Onsager's bound for Cf³⁵⁺

In atomic units and in the continuum, 63 electrons around a fixed charge 98 have H = Σ (pᵢ²/2 − 98/rᵢ) + Σ 1/rᵢⱼ, with 1953 pairs. Bound the lowest energy E.

Final and intermediate bounds are rounded outwards (lower ones down, upper ones up), with their coefficients rounded in the safe direction. Gaps and percentages come from the printed numbers.

1. Bare shells. The repulsion is positive and can be dropped. The levels −4802/n², with 2n² places each, fill as 2, 8, 18, 32, 3, so E ≥ −4802·(2 + 8/4 + 18/9 + 32/16 + 3/25) ≥ −39000.

2. Screened shells. Let v = δ/(e^(δr) − 1). Lowering the centrifugal 1/r² to v² + δv makes −98v solvable (Eckart), with levels −(98/n − nδ/2)²/2 for all ℓ < n. Once n²δ ≥ 196 a level counts as 0, which is higher. Their filled sum is at least
S = −(98 − δ/2)² − 4(49 − δ)² − 9(98/3 − 3δ/2)² − 16(49/2 − 2δ)² = −38416 + 2940δ − 177δ²/2, if δ ≥ 7.84, which unbinds n = 5 and leaves 3 of the 63 at zero energy.
A cloud with potential Q(1/r − v) turns p²/2 − 98/r into Q/98 of the screened operator plus 1 − Q/98 of the bare one, and each is filled separately.

3. Onsager's inequality. The kernel (1 − e^(−μr))/r < 1/r is positive definite, and completing its square about a potential u(r)/r with u(0) = 0 gives Σ 1/rᵢⱼ ≥ Σ u(rᵢ)/rᵢ − ½∫(u′² + u″²/μ²)dr − 63μ/2. For u = Q(1 − rv) the integral term is Q²(δ + δ³/(5μ²))(15 − π²)/36, and (15 − π²)/36 < 1/7. The best μ/δ is near (4Q²/2205)^(1/3). Here and below, the rows show the best Q from a scan of integers, and a few others.
Q = 31, μ = 1.2δ: E ≥ (31/98)S − (67/98)·39000 − (961/7 + 961/(35·1.2²) + 63·1.2/2)δ ≥ −38820 + 735.8δ − 28.00δ², at least −33990 for δ = 13.
Q = 47, μ = 1.6δ: E ≥ (47/98)S − (51/98)·39000 − (2209/7 + 2209/(35·1.6²) + 63·1.6/2)δ ≥ −38720 + 1019δ − 42.45δ², at least −32610 for δ = 12.
Q = 63, μ = 1.9δ: E ≥ (9/14)S − (5/14)·39000 − (3969/7 + 3969/(35·1.9²) + 63·1.9/2)δ ≥ −38630 + 1231δ − 56.90δ², at least −31980 for δ = 11.
Q = 71, μ = 2.1δ: E ≥ (71/98)S − (27/98)·39000 − (5041/7 + 5041/(35·2.1²) + 63·2.1/2)δ ≥ −38580 + 1311δ − 64.12δ², at least −31890 for δ = 10.

4. A trial state. For this bound, take the filling 1s² 2p⁶ 2s² 3d¹⁰ 3s² 3p⁶ 4f¹⁴ 4s² 4p⁶ 4d¹⁰ 5g³, which needn't be the atom's own. Average over determinants and drop exchange. By Newton's theorem each pair repels by at most ⟨1/r⟩ of its later member, so each subshell sees a point charge Z* and can be hydrogenic. Within a nodeless one there is a further factor 1 − C(4n, 2n)/16ⁿ, at most 5/8 for 1s, 0.73 for 2p, 0.78 for 3d, 0.81 for 4f and 0.83 for 5g. Some combination of hydrogenic 3d and 4d is orthogonal to the 3d already chosen, and serves as 4d with energy at most −Z*²/32; likewise for 2s, 3s, 3p, 4s and 4p.
1s²: Z* = 98 − 5/16 = 97.6875, energy −2·97.6875²/2 ≤ −9542
2p⁶: Z* = 98 − 2 − 2.5·0.73 = 94.175, energy −6·94.175²/8 ≤ −6651
2s²: Z* = 98 − 8 − 0.5 = 89.5, energy −2·89.5²/8 ≤ −2002
3d¹⁰: Z* = 98 − 10 − 4.5·0.78 = 84.49, energy −10·84.49²/18 ≤ −3965
3s²: Z* = 98 − 20 − 0.5 = 77.5, energy −2·77.5²/18 ≤ −667
3p⁶: Z* = 98 − 22 − 2.5 = 73.5, energy −6·73.5²/18 ≤ −1800
4f¹⁴: Z* = 98 − 28 − 6.5·0.81 = 64.735, energy −14·64.735²/32 ≤ −1833
4s²: Z* = 98 − 42 − 0.5 = 55.5, energy −2·55.5²/32 ≤ −192
4p⁶: Z* = 98 − 44 − 2.5 = 51.5, energy −6·51.5²/32 ≤ −497
4d¹⁰: Z* = 98 − 50 − 4.5 = 43.5, energy −10·43.5²/32 ≤ −591
5g³: Z* = 98 − 60 − 0.83 = 37.17, energy −3·37.17²/50 ≤ −82
The sum is −27822, and rounding up, E ≤ −27820.

Result: −31890 ≤ E ≤ −27820. Relative to the trial state's total binding, 27820, the gaps are 40.2% (no repulsion) and 14.6% (Onsager). Screening with Q = 71 closes 63.6% of the first gap.

Uncertified slack: at Q = 71 and δ = 10 the true one-particle levels are 1s² −4456, 2s² −882, 2p⁶ −876, 3s² −259, 3p⁶ −254, 3d¹⁰ −242, 4s² −84, 4p⁶ −80, 4d¹⁰ −71, 4f¹⁴ −57, 5s² −35, 5p¹ −33. They sum to about −22653, against (71/98)S − (27/98)·39000 ≈ −23689, so step 2 loses 1036. A numerical mean field with exchange gives −29247, which is 1427 below the trial bound. That leaves 1607 of the gap 4070 to Onsager's step and that estimate's own error.

Second case. Onsager's bound for Cn⁴⁹⁺. 63 electrons around a fixed charge 112 have H = Σ (pᵢ²/2 − 112/rᵢ) + Σ 1/rᵢⱼ, with 1953 pairs.

1. Bare shells. The levels −6272/n², with 2n² places each, fill as 2, 8, 18, 32, 3, so E ≥ −6272·(2 + 8/4 + 18/9 + 32/16 + 3/25) ≥ −50930.

2. Screened shells. Their filled sum is at least
S = −(112 − δ/2)² − 4(56 − δ)² − 9(112/3 − 3δ/2)² − 16(28 − 2δ)² = −50176 + 3360δ − 177δ²/2, if δ ≥ 8.96, which unbinds n = 5 and leaves 3 of the 63 at zero energy.

3. Onsager's inequality. The kernel (1 − e^(−μr))/r < 1/r is positive definite, and completing its square about a potential u(r)/r with u(0) = 0 gives Σ 1/rᵢⱼ ≥ Σ u(rᵢ)/rᵢ − ½∫(u′² + u″²/μ²)dr − 63μ/2. The best μ/δ is near (4Q²/2205)^(1/3).
Q = 31, μ = 1.2δ: E ≥ (31/112)S − (81/112)·50930 − (961/7 + 961/(35·1.2²) + 63·1.2/2)δ ≥ −50730 + 735.8δ − 24.50δ², at least −45210 for δ = 15.
Q = 47, μ = 1.6δ: E ≥ (47/112)S − (65/112)·50930 − (2209/7 + 2209/(35·1.6²) + 63·1.6/2)δ ≥ −50620 + 1019δ − 37.14δ², at least −43640 for δ = 14.
Q = 63, μ = 1.9δ: E ≥ (9/16)S − (7/16)·50930 − (3969/7 + 3969/(35·1.9²) + 63·1.9/2)δ ≥ −50510 + 1231δ − 49.79δ², at least −42910 for δ = 12.
Q = 70, μ = 2.1δ: E ≥ (5/8)S − (3/8)·50930 − (4900/7 + 4900/(35·2.1²) + 63·2.1/2)δ ≥ −50460 + 1302δ − 55.32δ², at least −42810 for δ = 12.

4. A trial state.
1s²: Z* = 112 − 5/16 = 111.6875, energy −2·111.6875²/2 ≤ −12474
2p⁶: Z* = 112 − 2 − 2.5·0.73 = 108.175, energy −6·108.175²/8 ≤ −8776
2s²: Z* = 112 − 8 − 0.5 = 103.5, energy −2·103.5²/8 ≤ −2678
3d¹⁰: Z* = 112 − 10 − 4.5·0.78 = 98.49, energy −10·98.49²/18 ≤ −5389
3s²: Z* = 112 − 20 − 0.5 = 91.5, energy −2·91.5²/18 ≤ −930
3p⁶: Z* = 112 − 22 − 2.5 = 87.5, energy −6·87.5²/18 ≤ −2552
4f¹⁴: Z* = 112 − 28 − 6.5·0.81 = 78.735, energy −14·78.735²/32 ≤ −2712
4s²: Z* = 112 − 42 − 0.5 = 69.5, energy −2·69.5²/32 ≤ −301
4p⁶: Z* = 112 − 44 − 2.5 = 65.5, energy −6·65.5²/32 ≤ −804
4d¹⁰: Z* = 112 − 50 − 4.5 = 57.5, energy −10·57.5²/32 ≤ −1033
5g³: Z* = 112 − 60 − 0.83 = 51.17, energy −3·51.17²/50 ≤ −157
The sum is −37806, and rounding up, E ≤ −37800.

Result: −42810 ≤ E ≤ −37800. Relative to the trial state's total binding, 37800, the gaps are 34.7% (no repulsion) and 13.3% (Onsager). Screening with Q = 70 closes 61.8% of the first gap.

Uncertified slack: at Q = 70 and δ = 12 the true one-particle levels are 1s² −5863, 2s² −1193, 2p⁶ −1185, 3s² −376, 3p⁶ −370, 3d¹⁰ −356, 4s² −141, 4p⁶ −136, 4d¹⁰ −125, 4f¹⁴ −108, 5s² −68, 5p¹ −65. They sum to about −31815, against (5/8)S − (3/8)·50930 ≈ −33224, so step 2 loses 1409. A numerical mean field with exchange gives −39577, which is 1777 below the trial bound. That leaves 1824 of the gap 5010 to Onsager's step and that estimate's own error.

Rescaling step 1 shows that a state with kinetic energy T has a nuclear attraction of at most 2√(50930T). In the state of energy E, T = −E ≥ 37800 by the virial theorem, and the repulsion is the attraction less 2T. That falls with T here, so ⟨Σ 1/rᵢⱼ⟩ ≤ 2√(50930·37800) − 2·37800 ≤ 12200.